Delsarte–Yudin bounds for 70 particles on the sphere S² with the harmonic contact repulsion max(0, 1 − r/1.4)²

N = 70 classical particles lie on the unit sphere in ℝ³, and r is the chord between two. The energy E sums max(0, 1 − r/1.4)² over all 2415 pairs, and E₀ is its minimum. Particles may coincide.

Bounds are rounded outwards (lower ones down, upper ones up). Gaps and the slack on the trial come from the printed bounds, and shares of the slack are rounded so that they add up.

Write max(0, 1 − r/1.4)² as f(t), with t = x·y = 1 − r²/2. The zonal polynomials of S² are P₁ = t, P₂ = (3t² − 1)/2, P₃ = (5t³ − 3t)/2, P₄ = (35t⁴ − 30t² + 3)/8, P₅ = (63t⁵ − 70t³ + 15t)/8, … By the addition theorem, each structure factor S_k = 1 + (1/35) Σ_pairs P_k(t) is a sum of squares. For h = Σ c_k P_k,
E = 2450 c₀ − 35 h(1) + Σ_pairs (f − h) + 35 Σ_(k≥1) c_k S_k,
so E₀ ≥ 2450 c₀ − 35 h(1) if h ≤ f and c₁, c₂, … ≥ 0. Numerically f = 0.0817 + 0.197 P₁ + 0.210 P₂ + 0.149 P₃ + 0.0793 P₄ + 0.0427 P₅ + 0.0331 P₆ + 0.0286 P₇ + 0.0208 P₈ + … No coefficient with 1 ≤ k ≤ 20 is below −10⁻⁵.

Linear programs find h, and interval arithmetic proves h ≤ f. The dual optimum (uncertified) gives a particle w partners at each contact point t, and its first negative S_k shows the least degree worth trying next. Up to degree 1 nothing beats h = 0 noticeably.
degree | t (w) with w ≥ 0.01 | f(t) | lower bound | next S_k ≤ −0.002 (k ≤ 30) | seconds
2 | −1 (17.2), 0.314 (51.8) | 0, 0.027 | 48 | S₃ = −37 | 0.04
3 | −0.584 (34.5), 0.554 (34.5) | 0, 0.106 | 127.7 | S₄ = −25 | 0.03
4 | −1 (7.4), −0.333 (32.1), 0.101 (4.8), 0.676 (24.6) | 0, 0, 0.002, 0.181 | 156.3 | S₅ = −24 | 0.04
5 | −0.893 (8.2), −0.571 (16.4), 0.088 (27), 0.768 (17.3) | 0, 0, 0.001, 0.264 | 161.46 | S₆ = −10 | 0.04
7 | −0.864 (11.9), −0.353 (22.4), 0.314 (22.4), 0.829 (12.3) | 0, 0, 0.027, 0.339 | 166.38 | S₈ = −17 | 0.04
9 | −1 (1.9), −0.806 (11), −0.402 (16.6), 0.1 (17.7), 0.566 (14.2), 0.881 (7.5) | 0, 0, 0, 0.002, 0.112, 0.424 | 168.886 | S₁₁ = −14 | 0.08
12 | −1 (1.1), …, 0.105 (13.6), 0.462 (10.9), 0.721 (7.4), 0.903 (5.3) | 0, …, 0.002, 0.067, 0.218, 0.47 | 169.613 | S₁₅ = −10 | 0.07
30 | −0.974 (2.3), …, 0.453 (7.5), 0.638 (5.3), 0.755 (4.1), 0.903 (5.2) | 0, …, 0.064, 0.154, 0.25, 0.47 | 169.754 | – | 0.09

The best of 300 descents has, numerically, the point group C2, 35 kinds of site and the Delaunay coordinations 4 (×2), 5 (×10), 6 (×56), 7 (×2), with t from −1 to 0.933. Its S_k start 1.8×10⁻⁵, 1.1×10⁻⁵, 9.2×10⁻⁶, 3.8×10⁻⁵, 0.00034, 0.0017, 0.0024, 0.0024. Its verified energy gives 169.754 ≤ E₀ ≤ 169.881. Random positions average 197.23, so the correlation energy (the amount that the upper bound saves) is 27.35. Relative to the correlation energy, the gap is 446% at degree 2, 154% at 3, 50% at 4, 31% at 5, 13% at 7, 3.6% at 9, 0.98% at 12 and 0.46% at 30.

A short certificate is exactly
h = 0.07965 + 0.192 P₁ + 0.203 P₂ + 0.139 P₃ + 0.0674 P₄ + 0.0298 P₅ + 0.0196 P₆ + 0.0145 P₇ + 0.0068 P₈ + 0.0013 P₉,
with h ≤ f proved on 25 subintervals. It has h(1) = 0.75305 against f(1) = 1, so E₀ ≥ 168.78. Its slack on the trial is 1.10. From unrounded values, the S_k supply 0.4% of that. The table shares out the rest, assigning the trial's pairs to the nearest local minimum of f − h.
t | P₁, P₂, P₃, P₄, P₅, P₆, P₇, P₈, P₉ | f | h | pairs | share of slack
−1 | −1, 1, −1, 1, −1, 1, −1, 1, −1 | 0 | −0.00015 | 150 | 2.3%
−0.777 | −0.777, 0.406, −0.007, −0.294, 0.417, −0.349, 0.146, 0.093, −0.266 | 0 | −0.00005 | 378 | 3.0%
−0.395 | −0.395, −0.266, 0.438, −0.104, −0.277, 0.287, 0.027, −0.271, 0.178 | 0 | −0.00007 | 549 | 12.6%
0.099 | 0.099, −0.485, −0.146, 0.339, 0.177, −0.25, −0.198, 0.182, 0.21 | 0.00169 | 0.00169 | 539 | 22.5%
0.567 | 0.567, −0.018, −0.395, −0.378, −0.07, 0.242, 0.315, 0.123, −0.148 | 0.11242 | 0.11240 | 520 | 27.0%
0.881 | 0.881, 0.664, 0.388, 0.1, −0.152, −0.329, −0.407, −0.386, −0.279 | 0.42450 | 0.42446 | 279 | 32.2%

The same h gives E₀ ≥ 0.039825N² − 0.376525N for every N.
N | lower | upper
68 | 158.547 | 159.544
69 | 163.62 | 164.67
70 | 168.78 | 169.881
71 | 174.02 | 175.18
72 | 179.34 | 180.56